Choosing moments to bound the energy of a seven-site cluster with 12 bonds in the extended Hubbard model

The seven sites have one orbital each, and the 12 bonds are 1–2–…–7, 1–4, 1–6, 2–5, 2–7, 3–5 and 4–6. The Hamiltonian is H = −t Σ hᵢⱼ + U Σ nᵢ↑nᵢ↓ + V Σ (nᵢ − 1)(nⱼ − 1), where hᵢⱼ = Σσ (c†ᵢσ cⱼσ + h.c.) hops along a bond. Here t = 1, U = 3 and V = 1 on the bonds, so energies are in units of t.

E₀ is the lowest energy of this finite lattice model with six electrons. Which of 11 families of constraints raise a lower bound on it most?

Bounds are rounded outwards (lower ones down, upper ones up), and in the table of candidates, shares between 1.5% and 2% are rounded down. Unless stated otherwise, gaps and percentages come from the printed numbers.

The one-electron levels are −3.559, −0.855, −0.700, 0, 0.871, 1.697 and 2.545, so six free electrons close a shell below a gap of 0.700, at a total of −10.23. With the interaction, the best determinant found, which breaks spin symmetry with |n↑ − n↓| up to 0.30, gives E₀ ≤ −7.572, and a Lanczos vector of spin 0 over 1225 determinants gives E₀ ≤ −8.114. Their difference, 0.542, serves as the correlation energy.

A ground state makes the matrix ⟨A†B⟩ positive semidefinite for A, B in any list of operators, and has ⟨A†(Σnᵢ − 6)⟩ = 0, so the least ⟨H⟩ under these conditions is a lower bound. The first list has 1, cᵢσ, nᵢ, nᵢ↑nᵢ↓, cᵢ↑cᵢ↓, the spins Sᵢ and their adjoints. Averaging over spin rotations leaves 161 unknown moments, and the bound is −10.798. No state has the optimal moments found. They make site 3 empty, single and double with probabilities p₀ = 0.0003, p₁ = 0.9997 and p₂ = 0.0000, for which Cauchy–Schwarz limits √(⟨h₂₃⟩² + ⟨h₃₄⟩² + ⟨h₃₅⟩²) to √(8p₁)(√p₀ + √p₂) = 0.05, yet they have √(0.868² + 0.574² + 1.472²) = 1.80.

At site 1 the equations of motion are
  [c₁↑, H] = −c₂↑ − c₄↑ − c₆↑ + 3n₁↓c₁↑ + φc₁↑,
  [n₁↓c₁↑, H] = 3n₁↓c₁↑ + φn₁↓c₁↑ − (n₁↓c₂↑ − S⁻₁c₂↓ + c†₂↓c₁↑c₁↓) − (n₁↓c₄↑ − S⁻₁c₄↓ + c†₄↓c₁↑c₁↓) − (n₁↓c₆↑ − S⁻₁c₆↓ + c†₆↓c₁↑c₁↓),
where φ = (n₂ − 1) + (n₄ − 1) + (n₆ − 1) is the potential of the other sites.
They suggest some of these 11 candidates, each taken together with adjoints, spin-rotated images and i ↔ j:
- Hubbard operators: nᵢ↓cᵢ↑ on the 7 sites
- bond hops: c†ᵢσ cⱼσ′ on the 12 bonds
- bond pairs: cᵢσ cⱼσ′ on the 12 bonds
- spin-dressed electrons: Sᶻᵢcⱼ↑ + S⁻ᵢcⱼ↓ on the 12 bonds
- charge-dressed electrons: nᵢcⱼ↑ on the 12 bonds
- pair-dressed holes: c†ⱼ↓cᵢ↑cᵢ↓ on the 12 bonds
- exchange operators: Sᵢ·Sⱼ on the 12 bonds
- assisted hops: Σσ (nᵢ,−σ − ½)c†ᵢσ cⱼσ on the 12 bonds
- distant charge dressings: nᵢcₖ↑ on the 9 pairs i, k two bonds apart
- two-site density matrices: ρ ⪰ 0 on the 12 bonds
- three-site density matrices: ρ ⪰ 0 on the 23 connected triples

Each round tries every candidate left. The table gives the share of the remaining gap that it closes, and the best is kept. A row ends when its family is kept. We stop after six rounds. Figures for sets whose bounds aren't printed use unrounded values.

candidate | round 1 | round 2 | round 3 | round 4 | round 5 | round 6
Hubbard operators | 29% | 11% | 15% | 7% | 34%
bond hops | 65%
bond pairs | 23% | 19% | 3% | 5% | 4% | 1%
spin-dressed electrons | 0% | 24% | 25%
charge-dressed electrons | 45% | 15% | 13% | 26%
pair-dressed holes | 19% | 8% | 7% | 7% | 13% | 16%
exchange operators | 0% | 1% | 5% | 1.9% | 2% | 1.6%
assisted hops | 23% | 20% | 15% | 12% | 16% | 13%
distant charge dressings | 20% | 6% | 8% | 22% | 34% | 54%
two-site density matrices | 28% | 4% | 0% | 0% | 0% | 0%
three-site density matrices | 64% | 27%

round | added | moments | largest block | seconds for the kept set | E₀ ≥ | gap/correlation energy
1 | bond hops | 558 | 38 | 0.3 | −9.061 | 175%
2 | three-site density matrices | 1942 | 38 | 4.5 | −8.802 | 127%
3 | spin-dressed electrons | 2102 | 38 | 6.2 | −8.632 | 96%
4 | charge-dressed electrons | 2494 | 55 | 9.4 | −8.495 | 70%
5 | Hubbard operators | 2534 | 62 | 9.5 | −8.365 | 46%
6 | distant charge dressings | 2854 | 73 | 15 | −8.229 | 21%

The spin-dressed electrons work together with the bond hops: they raise the bound by under 0.001 in round 1, but by 0.228 in round 2. Once the bond hops are in, the gain from three-site density matrices falls from 1.717 to 0.259. Leaving one family out of the final set multiplies its gap by 1.08 (bond hops), 1.23 (three-site density matrices), 1.68 (spin-dressed electrons), 1.92 (charge-dressed electrons), 2.2 (Hubbard operators) and 2.2 (distant charge dressings).

Here are some uncertified moments of the optima found, beside the trial state's. Some spin correlations are left out.

moment | round 1 | round 2 | round 6 | trial state
⟨n₁⟩ | 0.791 | 0.743 | 0.668 | 0.635
⟨n₂⟩ | 1.000 | 1.057 | 1.114 | 1.140
⟨n₃⟩ | 0.817 | 0.827 | 0.830 | 0.830
⟨n₄⟩ | 0.892 | 0.883 | 0.924 | 0.943
⟨n₅⟩ | 0.735 | 0.715 | 0.695 | 0.684
⟨n₆⟩ | 0.919 | 0.953 | 0.948 | 0.948
⟨n₇⟩ | 0.847 | 0.821 | 0.821 | 0.819
⟨n₁↑n₁↓⟩ | 0.033 | 0.036 | 0.052 | 0.053
⟨n₂↑n₂↓⟩ | 0.149 | 0.204 | 0.254 | 0.278
⟨n₃↑n₃↓⟩ | 0.059 | 0.084 | 0.109 | 0.118
⟨n₄↑n₄↓⟩ | 0.077 | 0.105 | 0.156 | 0.177
⟨n₅↑n₅↓⟩ | 0.045 | 0.057 | 0.075 | 0.077
⟨n₆↑n₆↓⟩ | 0.100 | 0.145 | 0.167 | 0.176
⟨n₇↑n₇↓⟩ | 0.037 | 0.051 | 0.073 | 0.089
⟨h₁₂⟩ | 0.606 | 0.468 | 0.229 | 0.162
⟨h₁₄⟩ | 0.763 | 0.703 | 0.647 | 0.630
⟨h₁₆⟩ | 0.935 | 1.068 | 1.309 | 1.419
⟨h₂₃⟩ | 0.820 | 0.901 | 0.859 | 0.839
⟨h₂₅⟩ | 0.612 | 0.574 | 0.634 | 0.654
⟨h₂₇⟩ | 1.058 | 1.140 | 1.262 | 1.378
⟨h₃₄⟩ | 0.718 | 0.683 | 0.644 | 0.678
⟨S₁·S₂⟩ | – | −0.114 | −0.002 | 0.014
⟨S₁·S₄⟩ | – | −0.110 | −0.050 | −0.035
⟨S₁·S₆⟩ | – | −0.249 | −0.254 | −0.273
⟨S₂·S₃⟩ | – | −0.159 | −0.100 | −0.084
⟨S₂·S₅⟩ | – | −0.072 | −0.044 | −0.044
⟨S₂·S₇⟩ | – | −0.297 | −0.285 | −0.294

With the multipliers checked in interval arithmetic, the families kept give −8.229 ≤ E₀ ≤ −8.114. For other values of V, here is the bracket with the first list and Hubbard operators, and the share of it that one more family closes.

V | 0 | 0.375 | 0.75 | 1.5 | 3
E₀ ≤ | −7.268 | −7.516 | −7.832 | −9.196 | −17.615
E₀ ≥ | −8.000 | −8.620 | −9.373 | −11.866 | −20.035
bond hops | 1% | 32% | 48% | 63% | 84%
bond pairs | 0% | 1% | 3% | 11% | 22%
spin-dressed electrons | 60% | 29% | 11% | 3% | 6%
charge-dressed electrons | 10% | 45% | 63% | 81% | 93%
pair-dressed holes | 4% | 4% | 3% | 3% | 6%
exchange operators | 0% | 0% | 0% | 0% | 0%
assisted hops | 1% | 10% | 9% | 7% | 14%
distant charge dressings | 13% | 50% | 66% | 77% | 82%
two-site density matrices | 1% | 16% | 18% | 16% | 19%
three-site density matrices | 31% | 53% | 58% | 57% | 79%